Confinement by zero-point motion across flat valleys

(a) A particle in four dimensions has H = −∇² + V with V = 2x²z² + x²u²/2 + 8y²z² + y²u²/2 + 2z²u² (ħ²/2m = 1). E₀ is its lowest energy. V vanishes along every axis. Show that the spectrum is discrete all the same, and enclose E₀.
(b) As in (a), with V = 18x²z² + x²u²/2 + 8y²z² + y²u²/2 + 2z²u².

Bounds are rounded outwards (lower ones down, upper ones up), and the constant 1.018 is rounded down. Percentage gaps come from the rounded numbers as printed.

(a) Split each term 2kx²y² of V into equal halves. One borrows a share s of y's kinetic energy, with −s∂²/∂y² + kx²y² ≥ √(sk)|x|, and the other borrows likewise from x. What is left separates, and −μ∂²/∂x² + g|x| ≥ 1.018(μg²)^(1/3) by the first zero of Ai′. That operator has a discrete spectrum, so H has too.

Let x lend 1/4, y lend 1/4, z lend 9/64 and u lend 9/64 to each term that contains it. Then
  x: μ = 1 − 2(1/4) = 1/2, g = √((9/64)·1) + √((9/64)·(1/4)) = 3/8 + 3/16 = 9/16, μg² = 81/512
  y: μ = 1 − 2(1/4) = 1/2, g = √((9/64)·4) + √((9/64)·(1/4)) = 3/4 + 3/16 = 15/16, μg² = 225/512
  z: μ = 1 − 3(9/64) = 37/64, g = √((1/4)·1) + √((1/4)·4) + √((9/64)·1) = 1/2 + 1 + 3/8 = 15/8, μg² = 8325/4096
  u: μ = 1 − 3(9/64) = 37/64, g = √((1/4)·(1/4)) + √((1/4)·(1/4)) + √((9/64)·1) = 1/4 + 1/4 + 3/8 = 7/8, μg² = 1813/4096
so E₀ ≥ 1.018[(81/512)^(1/3) + (225/512)^(1/3) + (8325/4096)^(1/3) + (1813/4096)^(1/3)] > 3.38.

Upper bound. Let ψ² be Gaussian with variances (α, β, δ, ε) and mean 0, so that its kinetic energy is 1/(4α) + 1/(4β) + 1/(4δ) + 1/(4ε). Here ⟨V⟩ = 2αδ + αε/2 + 8βδ + βε/2 + 2δε. With α = 1/2, β = 1/4, δ = 1/4 and ε = 1/2, E₀ ≤ (1/2 + 1 + 1 + 1/2) + (1/4 + 1/8 + 1/2 + 1/16 + 1/4) = 67/16 < 4.19.

So 3.38 ≤ E₀ ≤ 4.19, a gap of 19% of the upper bound.

(b) Let x lend 1/4, y lend 1/4, z lend 9/64 and u lend 9/64 to each term that contains it. Then
  x: μ = 1 − 2(1/4) = 1/2, g = √((9/64)·9) + √((9/64)·(1/4)) = 9/8 + 3/16 = 21/16, μg² = 441/512
  y: μ = 1 − 2(1/4) = 1/2, g = √((9/64)·4) + √((9/64)·(1/4)) = 3/4 + 3/16 = 15/16, μg² = 225/512
  z: μ = 1 − 3(9/64) = 37/64, g = √((1/4)·9) + √((1/4)·4) + √((9/64)·1) = 3/2 + 1 + 3/8 = 23/8, μg² = 19573/4096
  u: μ = 1 − 3(9/64) = 37/64, g = √((1/4)·(1/4)) + √((1/4)·(1/4)) + √((9/64)·1) = 1/4 + 1/4 + 3/8 = 7/8, μg² = 1813/4096
so E₀ ≥ 1.018[(441/512)^(1/3) + (225/512)^(1/3) + (19573/4096)^(1/3) + (1813/4096)^(1/3)] > 4.23.

Upper bound. Here ⟨V⟩ = 18αδ + αε/2 + 8βδ + βε/2 + 2δε. With α = 1/3, β = 1/3, δ = 1/6 and ε = 2/3, E₀ ≤ (3/4 + 3/4 + 3/2 + 3/8) + (1 + 1/9 + 4/9 + 1/9 + 2/9) = 379/72 < 5.27.

So 4.23 ≤ E₀ ≤ 5.27, a gap of 20% of the upper bound.